Frustrating spins 1 on a polyhedron of 8 triangles and 2 quadrilaterals

All 8 sites have spin s = 1. H = Σ J Sᵢ·Sⱼ over 16 bonds:
J = 4 on 2–7, 3–5, 4–5, 4–7, 6–8
J = 1 on 1–8, 5–6, 6–7
J = x on 1–2, 1–3, 2–3, 2–4, 3–4, 4–6, 5–8, 7–8
As x rises from 0, bound the first point x* at which the ground state's total spin changes.

Bounds are rounded outwards (lower ones down, upper ones up), and the intercepts and slopes of the states' lines are rounded up. Percentages come from the printed bounds.

Write H = A + xB. For x ≤ 0, Lieb–Mattis applies to the sublattices {1,2,3,4,6} and {5,7,8}, of spins 5×1 = 5 and 3×1 = 3, so S = 2. Let E be the lowest energy with S = 2, and F that of the other 8 sectors. Certified diagonalization (<0.1 s) gives, at x = 0:
S | multiplets | energy ≥ | slope ⟨B⟩ ≤
0 | 91 | −31.564 | 0.535
1 | 232 | −31.921 | 2.408
2 | 280 | −32.446 | 5.674
3 | 238 | −28.239 | 5.658
4 | 154 | −22.040 | 6.130
5 | 76 | −13.928 | 6.615
The 3 sectors left out have energy ≥ −4.168.

Split B into solvable pieces, with S(…) summing spins:
  S₄·S(2,3,6) ≥ −1×(3 + 1) = −4
  0.5 S(1,2,3)² ≥ 0
  S₈·S(5,7) ≥ −1×(2 + 1) = −3
Subtract the squares' s(s+1) terms, 1.5×2 = 3. So B ≥ −4 − 3 − 3 = −10. By Weyl, F ≥ −31.921 − 10x while E's state at x = 0 gives E ≤ −32.445 + 5.674x, so x* ≥ 0.524/15.674 ≥ 0.0334.

E and F are concave, so they lie above their chords and below their states' lines ⟨A⟩ + x⟨B⟩. The spin holds while one of E's lines is under F's chords, and has changed once one of F's lines is under E's chords. A coarse scan first finds the spin changed at x = 0.5, so start there.
x = 0.5: E ≥ −30.004 with line −31.938 + 3.869x, and F ≥ −31.615 (S = 0) with line −31.24 − 0.749x.
  −32.445 + 5.674x minus F's chord is −0.524 at 0 and 2.007 at 0.5, so x* ≥ 0.5×0.524/2.531 ≥ 0.10.
  S = 1's line from x = 0, −31.92 + 2.408x, minus E's chord is 0.526 at 0 and −0.712 at 0.5, so x* ≤ 0.5×0.526/1.238 ≤ 0.22.
x = 0.15: E ≥ −31.624 with line −32.413 + 5.268x, and F ≥ −31.592 (S = 1) with line −31.886 + 1.967x.
  [0, 0.15] is safe: at worst, at 0.15, −31.622 < −31.592.
  −32.413 + 5.268x minus F's chord is −0.0308 at 0.15 and 1.836 at 0.5, so x* ≥ 0.15 + 0.35×0.0308/1.8668 ≥ 0.1557.
  −31.886 + 1.967x minus E's chord is 0.03305 at 0.15 and −0.8985 at 0.5, so x* ≤ 0.15 + 0.35×0.03305/0.93155 ≤ 0.1625.
x = 0.165: E ≥ −31.5449 with line −32.4064 + 5.2218x, and F ≥ −31.5623 (S = 1) with line −31.879 + 1.9201x.
  −32.4064 + 5.2218x minus F's chord is −0.03113 at 0.15 and 0.017497 at 0.165, so x* ≥ 0.15 + 0.015×0.03113/0.048627 ≥ 0.1596.
  −31.879 + 1.9201x minus E's chord is 0.033015 at 0.15 and −0.0172835 at 0.165, so x* ≤ 0.15 + 0.015×0.033015/0.0502985 ≤ 0.1599.

So 0.1596 ≤ x* ≤ 0.1599. The width is 0.19% of the lower end, and Weyl's bound reached 21% of that end. To first order in x, S = 1 would cross at (−31.921 + 32.446)/(5.674 − 2.408) ≈ 0.161. Classical spins start to cant near 0.211. Further diagonalization finds a ground state with S = 1 at x = 0.161; S = 0 at x = 0.5, 1, 1.5, 2 and 3; S = 1 at x = 5 and 10.